Blume–Capel model on the pyrochlore lattice, with J₁, J₂ and D

The infinite pyrochlore lattice has sites (0,0,0), (1,1,0), (1,0,1), (0,1,1), repeated with periods (2,2,0), (2,0,2) and (0,2,2), with metric R² = x² + y² + z². Each site has a spin S = 0 or ±1, and H = Σ J SᵢSⱼ + Σ D Sᵢ², counting each pair once, with couplings labelled by symmetry class.

class | R² | example | pairs per site
1 | 2 | (0,0,0) to (1,1,0) | 3
2 | 6 | (0,0,0) to (2,−1,1) | 6

Bound the ground-state energy per site, E₀, for (J₁, J₂, D) = (3, −1, −1), (−3, 1, 2), (−2, 1, 3), (5, 3, 11), (2, −1, 4) and (2, 2, 5).

With spatial averages Q = ⟨S²⟩ and C = ⟨SᵢSⱼ⟩, the energy per site is E = 3J₁C₁ + 6J₂C₂ + DQ. An inequality that holds in every state of a small cluster can be averaged over all the cluster's symmetry images. That makes it a linear constraint on these moments in any configuration, periodic or not. Below, a, b, c, … are the values on a cluster's sites, in order, and brackets give the classes of their pairs. Each step adds a constraint that the last optimum violates, and minimizes E again. The steps were picked from a wider search, with the final certificate known.

For (3, −1, −1), E = −Q + 9C₁ − 6C₂. Term by term, E ≥ −16 at the moments (Q, C₁, C₂) = (1, −1, 1).
On the triangle a (0,0,0), b (1,1,0), c (2,−1,1) [ab in class 1; ac, bc in 2], the integer N = a+b−2c has ⟨N⟩ = 0 and ⟨N²⟩ = 6Q + 2C₁ − 8C₂, so N(N−1) ≥ 0 gives L₁ = 3Q + C₁ − 4C₂ ≥ 0. It was −2 at the last optimum; now linear programming gives E ≥ −13 at (1, −1, 1/2).
On the equilateral triangle a (0,0,0), b (1,1,0), c (1,0,1) [all pairs in class 1], ab + ac + bc ≥ −1 in all 3³ states, so L₂ = 1 + 3C₁ ≥ 0. It was −2; now E ≥ −8 at (1, −1/3, 2/3).
On the sites of L₁, ab − ac − bc ≥ −1 in all 3³ states, so L₃ = 1 + C₁ − 2C₂ ≥ 0. It was −2/3; now E ≥ −6 at (1, −1/3, 1/3).
The certificate is E + 6 = 2L₂ + 3L₃ + (1 − Q), in which no term is negative. From above, a search of periodic cells suggests S = −1 where 2x + y ≡ 0, 3 mod 4; otherwise S = +1 (8-site cell). Per cell SᵢSⱼ sums to −8 over 24 and 16 over 48 pairs, which matches the optimum, so E₀ = −6.
Relative to the ordering energy (a uniformly random configuration’s energy minus this one’s), −2/3 + 6 = 16/3, the gap went 188%, 131%, 38%, 0, and dropping one constraint reopens it to 75% (L₂) or 38% (L₃). For general couplings the multipliers are J₁ + J₂ on L₂, −3J₂ on L₃ and −D on (1 − Q). Varying J₂ alone, the proof holds for −3 ≤ J₂ ≤ 0. Below −3 the structure is beaten by S = −1 everywhere, with moments (1, 1, 1). Above 0 it is beaten by S = −1 where z ≡ 0 mod 2; otherwise S = +1 (4-site cell), with moments (1, −1/3, −1/3).

For (−3, 1, 2), E = 2Q − 9C₁ + 6C₂. With L₁ to L₃, E ≥ −15 at (0, 1, −1).
On (0,0,0), (1,1,0) [in class 1], (a−b)(a−b−1) ≥ 0 gives L₄ = Q − C₁ ≥ 0. It was −1; now E ≥ −13 at (1, 1, −1).
On (−1,−1,0), (0,0,0), (1,0,1) [ab, bc in 1; ac in 2], (2b−a−c)(2b−a−c−1) ≥ 0 gives L₅ = 3Q − 4C₁ + C₂ ≥ 0. It was −2; now E ≥ −17/2 at (1, 1/2, −1).
On the sites of L₅, −ab + ac − bc ≥ −1 in all 3³ states, so L₆ = 1 − 2C₁ + C₂ ≥ 0. It was −1; now E ≥ −16/3 at (1/3, 0, −1).
On (0,0,0), (2,−1,1) [in class 2], a² + b² + 2ab ≥ 0 in all 3² states, so L₇ = Q + C₂ ≥ 0. It was −2/3; now E ≥ −17/4 at (1/2, 1/4, −1/2).
On a (3,0,−1), b (3,−1,0), c (4,0,0), d (1,1,0), e (2,2,0), f (1,0,1), g (3,2,1), k (2,0,2), l (3,1,2), add these lines, whose means follow the arrows:
  2(d² + e² + f² + g² + k² + l²) → 12Q
  −5(de + df + eg + fk + gl + kl) → −30C₁
  4(dg + dk + ef + el + fl + gk) → 24C₂
  af + ag + bd + bl + ce + ck − 2(dl + ek + fg) → 0, in a further class 3, with R² = 8
Over 3⁹ states the least sum is −6, so L₈ = 1 + 2Q − 5C₁ + 4C₂ ≥ 0. It was −5/4; now E ≥ −3 at (9/13, 7/13, 1/13).
The certificate is E + 3 = 2L₆ + L₈. Take S = 0 where x + y − z ≡ 2, 6 mod 8; S = −1 for 0; otherwise S = +1 (8-site cell). Per cell SᵢSⱼ sums to 12 over 24 and 0 over 48 pairs, and the moments are (3/4, 1/2, 0), so E₀ = −3.
Relative to the ordering energy, 4/3 + 3 = 13/3, the gap went 277%, 231%, 127%, 54%, 29%, 0, and dropping one constraint reopens it to 17% (L₆) or 29% (L₈). The simpler choice of S = −1 everywhere has moments (1, 1, 1), so the certificate's nonzero term is L₈ = 2, and it lies 2 above the lower bound.

For (−2, 1, 3), E = 3Q − 6C₁ + 6C₂. With L₁ to L₈, E ≥ −9/5 at (1, −1/5, −1).
On (2,2,0), (1,0,1), (3,1,2) [all pairs in class 2], ab + ac + bc ≥ −1 in all 3³ states, so L₉ = 1 + 3C₂ ≥ 0. It was −2; now E ≥ −7/5 at (1/3, 1/15, −1/3).
On the sites of L₈, add:
  2(d² + e² + f² + g² + k² + l²) → 12Q
  −4(de + df + eg + fk + gl + kl) → −24C₁
  4(dg + dk + ef + el + fl + gk) → 24C₂
  af + ag + bd + bl + ce + ck − 2(dl + ek + fg) → 0, in class 3
Over 3⁹ states the least sum is −4, so L₁₀ = 1 + 3Q − 6C₁ + 6C₂ ≥ 0. It was −2/5; now E ≥ −1 at (1/6, 1/12, −1/6).
The certificate is E + 1 = L₁₀. Take S = −1 where y ≡ 0, 1 mod 4; otherwise S = +1 (8-site cell). Per cell SᵢSⱼ sums to 8 over 24 and −16 over 48 pairs, and the moments are (1, 1/3, −1/3), so E₀ = −1.
Relative to the ordering energy, 2 + 1 = 3, the gap went 27%, 13%, 0, and dropping one constraint reopens it to 13% (L₁₀). The simpler choice of S = 0 everywhere has moments (0, 0, 0), so the certificate's nonzero term is L₁₀ = 1, and it lies 1 above the lower bound.

For (5, 3, 11), E = 11Q + 15C₁ + 18C₂. With L₁ to L₁₀, E ≥ −22/3 at (1/3, −1/3, −1/3).
On the sites of L₂, a² + b² + c² + 2ab + 2ac + 2bc ≥ 0 in all 3³ states, so L₁₁ = Q + 2C₁ ≥ 0. It was −1/3; now E ≥ −29/6 at (1/3, −1/6, −1/3).
On the sites of L₉, a² + b² + c² + 2ab + 2ac + 2bc ≥ 0 in all 3³ states, so L₁₂ = Q + 2C₂ ≥ 0. It was −1/3; now E ≥ −11/3 at (2/3, −1/3, −1/3).
On the tetrahedron a (−1,−1,0), b (0,0,0), c (1,0,1), d (0,1,1) [ab, bc, bd, cd in 1; ac, ad in 2], a² + c² + d² + ab + 2ac + 2ad + bc + bd + 2cd ≥ 0 in all 3⁴ states, so L₁₃ = 3Q + 5C₁ + 4C₂ ≥ 0. It was −1; now E ≥ −2/3 at (2/3, −2/15, −1/3).
On a (1,1,0), b (2,2,0), c (1,0,1), d (0,1,1), e (2,3,1), f (2,0,2), g (3,1,2), k (0,2,2), l (1,2,3), add:
  a² + b² + c² + d² + e² + f² + g² + k² + l² → 9Q
  2(ac + ad + cd) + ab + be + cf + dk + fg + kl → 12C₁
  2(eg + el + gl) + af + ak + bc + bd + bg + ck + df + ek + fl → 15C₂
Over 3⁹ states the least sum is 0, so L₁₄ = 3Q + 4C₁ + 5C₂ ≥ 0. It was −1/5; now E ≥ 0 at (0, 0, 0).
The certificate is E = (1/3)L₁₃ + (10/3)L₁₄. Take S = 0 everywhere. Per cell SᵢSⱼ sums to 0 over 12 and 0 over 24 pairs, which matches the optimum, so E₀ = 0.
Relative to the ordering energy, 22/3, the gap went 100%, 66%, 50%, 9.1%, 0, and dropping one constraint reopens it to 0.91% (L₁₃) or 9.1% (L₁₄). For general couplings the multipliers are 3D − 3J₁ − 6J₂ on L₁₂, (8D − 3J₁ − 24J₂)/3 on L₁₃ and (6J₁ + 30J₂ − 10D)/3 on L₁₄. Varying D alone, the proof holds for 11 ≤ D ≤ 12. Below 11 the structure is beaten by S = −1 where z ≡ 0 mod 2; otherwise S = +1 (4-site cell), with moments (1, −1/3, −1/3).

For (2, −1, 4), E = 4Q + 6C₁ − 6C₂. With L₁ to L₁₄, E ≥ −11/7 at (4/7, −2/7, 5/14).
On the regular tetrahedron a (0,0,0), b (1,1,0), c (1,0,1), d (0,1,1), add:
  a² + b² + c² + d² → 4Q
  2(ab + ac + ad + bc + bd + cd) → 12C₁
Over 3⁴ states the least sum is 0, so L₁₅ = Q + 3C₁ ≥ 0. It was −2/7; now E ≥ −6/5 at (3/5, −1/5, 2/5).
On a (2,1,−1), b (1,2,−1), c (0,0,0), d (1,1,0), e (2,2,0), f (1,0,1), g (0,1,1), add:
  a² + b² + c² + e² + f² + g² → 6Q
  2(ab + ae + be + cf + cg + fg) + ad + bd + cd + de + df + dg → 18C₁
  −3(ac + af + bc + bg + ef + eg) → −18C₂
Over 3⁷ states the least sum is −6, so L₁₆ = 1 + Q + 3C₁ − 3C₂ ≥ 0. It was −1/5; now E ≥ −1 at (1/2, −1/6, 1/3).
On a (1,1,0), b (2,2,0), c (1,0,1), d (0,1,1), e (3,2,1), f (2,3,1), g (2,0,2), k (3,1,2), l (2,1,3), add:
  4(a² + b² + c² + d² + e² + f² + g² + k² + l²) → 36Q
  7(ad + bf + cd + ef + gl + kl) + 4(ac + be + gk) − 8(ab + cg + ek) → 30C₁
  −4(ae + ag + bc + bk + ck + eg) − 7(af + bd + cl + dg + el + fk) → −66C₂
  4(ak + bg + ce) − 4(df + dl + fl) → 0, in class 3
Over 3⁹ states the least sum is 0, so L₁₇ = 6Q + 5C₁ − 11C₂ ≥ 0. It was −3/2; now E ≥ −4/13 at (11/13, −11/39, 1/3).
The certificate is E + 4/13 = (12/13)L₁₅ + (4/13)L₁₆ + (6/13)L₁₇. Take S = −1 at (0,1,−3), (1,3,−2), (2,1,−1), (0,0,0), (−3,1,0), (3,3,0), (1,0,1), (4,1,1), (−2,3,1), (−1,1,2), (5,3,2), (3,0,3), (0,3,3), (4,0,4), (1,1,4), (2,3,5); S = +1 at (1,1,−4), (3,1,−2), (0,2,−2), (−1,0,−1), (1,1,0), (5,1,0), (−2,2,0), (−4,1,1), (0,1,1), (3,2,1), (2,0,2), (−2,1,3), (1,2,3), (4,3,3), (3,3,4), (0,1,5); otherwise S = 0, with periods (0,4,0), (8,2,−2), (6,0,6) (60-site cell). Per cell SᵢSⱼ sums to −32 over 180 and 68 over 360 pairs, and the moments are (8/15, −8/45, 17/90), so −4/13 ≤ E₀ ≤ −1/15. The gap, (4/13)·(13/30) + (6/13)·(7/30) = 47/195, comes from L₁₆ = 13/30 and L₁₇ = 7/30. The search did not close it.
Relative to the ordering energy, 8/3 + 1/15 = 41/15, the gap went 55%, 41%, 34%, 8.8%, and dropping one constraint widens it to 20% (L₁₅), 9.4% (L₁₆) or 34% (L₁₇). The simpler choice of S = −1 where 2x + y ≡ 0, 3 mod 4; otherwise S = +1 (8-site cell) has moments (1, −1/3, 1/3), so the certificate's nonzero term is L₁₇ = 2/3, and it lies (6/13)·(2/3) = 4/13 above the lower bound.

For (2, 2, 5), E = 5Q + 6C₁ + 12C₂. With L₁ to L₁₇, E ≥ −7/6 at (2/3, −1/12, −1/3).
On a (1,1,0), b (2,2,0), c (1,0,1), d (0,1,1), e (3,2,1), f (2,3,1), g (2,0,2), k (3,1,2), l (0,2,2), m (1,3,2), add:
  4(a² + b²) + 2(c² + d² + e² + f² + g² + k² + l² + m²) → 24Q
  4(cd + ef) + 3(ac + ad + be + bf) + 2(cg + dl + ek + fm) → 28C₁
  5(ag + al + bk + bm) + 4(ae + af + bc + bd) + 3(ck + dm + eg + fl) + 2(cl + dg + em + fk) → 56C₂
Over 3¹⁰ states the least sum is −4, so L₁₈ = 1 + 6Q + 7C₁ + 14C₂ ≥ 0. It was −1/4; now E ≥ −1 at (1, −1/3, −1/3).
The certificate is E + 1 = (2/9)L₉ + (1/9)L₁₃ + (7/9)L₁₈. Take S = −1 where z ≡ 0 mod 2; otherwise S = +1 (4-site cell). Per cell SᵢSⱼ sums to −4 over 12 and −8 over 24 pairs, which matches the optimum, so E₀ = −1.
Relative to the ordering energy, 10/3 + 1 = 13/3, the gap went 3.8%, 0, and dropping one constraint reopens it to 3.8% (L₁₈). Dropping just L₉ or L₁₃ costs nothing. As C₁ = −1/3 + (2/3)L₉ + (2/3)L₁₃ − (1/3)L₁₈, any configuration within ε of E₀ has −1/3 − (3/7)ε ≤ C₁ ≤ −1/3 + 6ε.

The searches whose results were kept took 2 s.